Sums of squares for a spin-½ chain with XZ, YY and X terms

Each site n ∈ ℤ has a spin ½, with Pauli matrices Xₙ, Yₙ, Zₙ, and

H = Σₙ [XₙZₙ₊₁ + 1.5 YₙYₙ₊₁ − Xₙ].

Bound the ground-state energy per site, e, by writing H as a constant plus squares.

Bounds are rounded outwards (lower ones down, upper ones up). Gaps come from the printed numbers.

Term by term, e ≥ −3.5. Anticommuting terms do better: (X₁Z₂ + 1.5Y₂Y₃ − X₂)² = 4.25, so e ≥ −√4.25 ≥ −2.062.

A square A†A has a nonnegative mean, and a Pauli string's lies in [−1, 1]. Write ≃ for equality once summed over translates.
A = 3 − 9X₂ + 6iY₂ + 5iY₃ − 4Z₃ − 8iY₁Z₂ + X₂Z₃ − 3iY₂X₃ + 2iZ₂Y₃ has A†A = 245 − 62X₂ + 128Z₂ − 76X₃ − 42Z₃ + 144Y₁Y₂ + 10X₂X₃ + 90X₂Z₃ − 70Z₂X₃ − 12Z₂Z₃ − 32Y₁Y₃ − 16Y₁Y₂Z₃ − 80Y₁Z₂Y₃ ≃ 245 − 138X₁ + 86Z₁ + 10X₁X₂ + 90X₁Z₂ + 144Y₁Y₂ − 70Z₁X₂ − 12Z₁Z₂ − 32Y₁Y₃ − 16Y₁Y₂Z₃ − 80Y₁Z₂Y₃.
B = 12 − 4X₃ + iY₃ − 3Z₃ + iY₁Z₂ + 4X₂Z₃ + 3iY₂X₃ + 5Y₂Y₃ + iZ₂Y₃ + 3X₃Z₄ + 5Y₃Y₄ has B†B = 256 − 34X₂ + 2Z₂ − 102X₃ − 34Z₃ − 24Z₄ + 8X₂X₃ + 90X₂Z₃ + 138Y₂Y₃ + 34Z₂X₃ + 8Z₂Z₃ + 72X₃Z₄ + 120Y₃Y₄ + 30Z₃X₄ − 6Z₃Z₄ + 2Y₁Y₃ + 50Y₂Y₄ − 10Y₁X₂Y₃ + 8Y₁Y₂Z₃ + 2Y₁Z₂Y₃ + 30Y₂Z₃Y₄ − 6Z₂Z₃Z₄ ≃ 256 − 136X₁ − 56Z₁ + 8X₁X₂ + 162X₁Z₂ + 258Y₁Y₂ + 64Z₁X₂ + 2Z₁Z₂ + 52Y₁Y₃ − 10Y₁X₂Y₃ + 8Y₁Y₂Z₃ + 32Y₁Z₂Y₃ − 6Z₁Z₂Z₃.
C = 12 − 4iY₂ − 4X₃ − 3iY₃ − 5Z₃ + 2iY₁Z₂ + 7X₂Z₃ + 8iY₂X₃ − 4iZ₂Y₃ + X₃Z₄ + 10Y₃Y₄ has C†C = 444 − 70X₂ + 24Z₂ − 130X₃ − 144Z₃ − 8Z₄ − 42X₂X₃ + 232X₂Z₃ + 104Y₂Y₃ + 40Z₂X₃ + 24Z₂Z₃ + 24X₃Z₄ + 240Y₃Y₄ + 20Z₃X₄ + 6Z₃Z₄ − 16Y₁Y₃ + 28Y₁Y₂Z₃ − 12Y₁Z₂Y₃ + 160Y₂Z₃Y₄ + 8Z₂Z₃Z₄ ≃ 444 − 200X₁ − 128Z₁ − 42X₁X₂ + 256X₁Z₂ + 344Y₁Y₂ + 60Z₁X₂ + 30Z₁Z₂ − 16Y₁Y₃ + 28Y₁Y₂Z₃ + 148Y₁Z₂Y₃ + 8Z₁Z₂Z₃.
The summand of H is then ≃ 0.00318 A†A + 0.00235 B†B + 0.00121 C†C − 1.91794 + 0.00044 X₁ + 0.013 Z₁ + 0.00022 X₁X₂ + 0.02334 X₁Z₂ + 0.01954 Y₁Y₂ − 0.0004 Z₁X₂ − 0.00284 Z₁Z₂ − 0.00108 Y₁Y₃ + 0.0235 Y₁X₂Y₃ − 0.0018 Y₁Y₂Z₃ + 0.00012 Y₁Z₂Y₃ + 0.00442 Z₁Z₂Z₃, so e ≥ −2.00864, after subtracting the sizes of the leftover strings.

Matrix-product states of bond dimension χ give e ≤ −1.711 (χ = 2), −1.814 (χ = 4) and −1.817 (χ = 8 to 32). From its unrounded means, the best has ⟨A†A⟩ = 18.6, ⟨B†B⟩ = 11.7 and ⟨C†C⟩ = 26.8. With their weights these contribute 0.059 + 0.027 + 0.032 = 0.118 to its excess of about 0.192 over −2.00864, and the leftover strings the rest. The best product state found has −1.688, which puts the correlation energy at about 0.129. Gaps to −1.817 below are fractions of that.

A semidefinite program finds the best squares built from all strings, of limited length, in a window of sites, with leftover terms of H bounded by their size:

most factors | most sites spanned | window | strings | e ≥ | gap | time
1 | 1 | 4 | 13 | −2.50001 | 529% | 0.01 s
1 | 1 | 12 | 37 | −2.50001 | 529% | 0.02 s
2 | 2 | 4 | 40 | −1.904 | 67% | 0.03 s
2 | 2 | 10 | 112 | −1.850 | 26% | 0.3 s
2 | 3 | 6 | 100 | −1.846 | 22% | 0.2 s
3 | 3 | 4 | 112 | −1.904 | 67% | 0.1 s
3 | 3 | 6 | 208 | −1.840 | 18% | 2 s
2 | 3 | 10 | 184 | −1.835 | 14% | 2 s

So −1.835 ≤ e ≤ −1.817. The lower bound comes from the row (2, 3, 10), by a separate certificate that is not printed. The row (2, 3, 6) falls from −1.846 to −1.851 when the squares may not use Xₙ anywhere, −1.851 without Zₙ, −1.850 without Yₙ, −1.849 without YₙYₙ₊₁, −1.848 without YₙYₙ₊₂, −1.848 without YₙZₙ₊₁, −1.847 without XₙXₙ₊₁ and −1.847 without the identity. Other strings, which it uses no more than these, were not tested.

uncertified mean | best row's optimum | trial state
XₙZₙ₊₁ | −0.327 | −0.288
YₙYₙ₊₁ | −0.804 | −0.806
Xₙ | 0.302 | 0.321
Zₙ | −0.089 | −0.097
XₙXₙ₊₁ | 0.127 | 0.145
ZₙXₙ₊₁ | 0.268 | 0.222
ZₙZₙ₊₁ | 0.038 | 0.048
YₙYₙ₊₂ | 0.714 | 0.730
YₙXₙ₊₁Yₙ₊₂ | 0.239 | 0.251